9 + 5 unequal charges on the sphere S³ with the inverse-cube repulsion 1/r³

14 classical particles lie on the unit sphere in ℝ⁴: 9 of kind A with charge q = 1 and 5 of kind B with charge q = 10. A pair at chord distance r has the energy qq′ times 1/r³. Enclose the lowest total energy E₀.

Bounds are rounded outwards (lower ones down, upper ones up). Unless stated otherwise, gaps come from the printed bounds.

With t = x·y = 1 − r²/2, two unit charges have f(t) = 1/(2 − 2t)^(3/2). The zonal polynomials of S³ are P₁ = t, P₂ = (4t² − 1)/3, P₃ = 2t³ − t, P₄ = (16t⁴ − 12t² + 1)/5, … By the addition theorem, Σ_ij z_i z_j P_k(t_ij) ≥ 0 for any weights z.

First take z = q. Then any h = Σ c_k P_k ≤ f with c₁, c₂, … ≥ 0 gives E₀ ≥ [3481c₀ − 509h(1)]/2, as Σq = 59 and Σq² = 509. That is the Delsarte–Yudin problem for M = 3481/509 ≈ 6.839 equal particles. If their low multipoles vanished, a particle's partners would have Σ t^j = M⟨t^j⟩ − 1, with the uniform average ⟨t^j⟩, that is −1, 0.7097, −1, … The best h of degree m touches f at the nodes t of their Gauss or Radau rule, with weights w, and proves 254.5 Σ w f. The table uses the unrounded t and w.
m | t (w) | f(t) | lower bound
1 | −0.171 (5.84) | 0.2789 | 414.4
2 | −1 (0.69), −0.060 (5.15) | 0.1250, 0.3240 | 446.4

A single h touches f at the same t for all pairs, whatever their charges. Instead give pairs of the kinds a and b their own h_ab = c_ab + Σ G_k[a, b] P_k ≤ f. If the matrices G_k are positive semidefinite, each multipole term T_k = ½ Σ_ij q_i q_j G_k[a_i, a_j] P_k(t_ij) is nonnegative, and E is a constant plus Σ_pairs qq′(f − h_ab) + Σ T_k. A certificate of degree 3, checked in interval arithmetic, is
h_AA = 0.5635 + 1.3668 P₁ + 1.4996 P₂ + 1.2265 P₃
h_AB = 0.52454 + 0.7814 P₁ + 0.5508 P₂ + 0.1771 P₃
h_BB = 0.41399 + 0.4658 P₁ + 0.2024 P₂ + 0.0256 P₃
The G_k pass an exact positivity test, with determinants 0.026, 0.00014, 3.4×10⁻⁵. The constant is qq′c_ab for each pair, less ½q² Σ_k G_k[a, a] for each particle:
E₀ ≥ 36 × 0.5635 + 450 × 0.52454 + 1000 × 0.41399 − 4.5 × 4.0929 − 250 × 0.6938 = 478.45095.

Semidefinite programs give the best certificates. The middle columns are the dual optimum's nearest shell with at least 0.05 partners, as t (partners), and are uncertified.
degree | A around A | A around B | B around B | lower bound | seconds
1 | 0.1 (8) | −0.053 (9) | −0.232 (4) | 420.5 | 0.08
2 | 0.38 (5.07) | 0.145 (7.86) | −0.182 (3.67) | 463.7 | 0.1
3 | 0.597 (2.97) | 0.213 (7.16) | −0.19 (3.7) | 478.54 | 0.2
4 | 0.603 (2.64) | 0.234 (6.97) | −0.197 (3.74) | 480.58 | 0.2
7 | 0.606 (2.21) | 0.264 (6.66) | −0.205 (3.74) | 483.07 | 0.3
14 | 0.606 (2.21) | 0.264 (6.66) | −0.205 (3.74) | 483.07 | 0.6

The best of 800 numerical descents has its nearest pairs in these ranges (up to four in a row).
pairs | t (partners) | energy of all such pairs
A around A | 0.67 (0.89), 0.54 (0.89), 0.26 (1.33), −0.24 to −0.27 (2.22) | 20.28
A around B | 0.33 to 0.27 (5.6), 0.13 (0.8), −0.65 to −0.67 (1.6), −0.99 to −1 (1) | 207.37
B around B | −0.13 (1.6), −0.31 (2.4) | 259.06
So 483.07 ≤ E₀ ≤ 486.71. Relative to the upper bound, the gap is 8.3% with a single h of degree 2, and with matrices 14% at degree 1, 4.7% at 2, 1.7% at 3, 1.3% at 4, 0.75% at 7 and 0.75% at 14.

From unrounded values, the last gap comes from f − h on AB pairs (24%), T₄ (24%), f − h on BB pairs (20%), f − h on AA pairs (17%) and other terms, each no larger (15% in all). In the degree-14 certificate, the top eigenvectors of G₁, G₂, …, times the charges, weight a B 5.48, 3.44, 1.34, −0.52, −1.56 times as much as an A, against the charge ratio 10.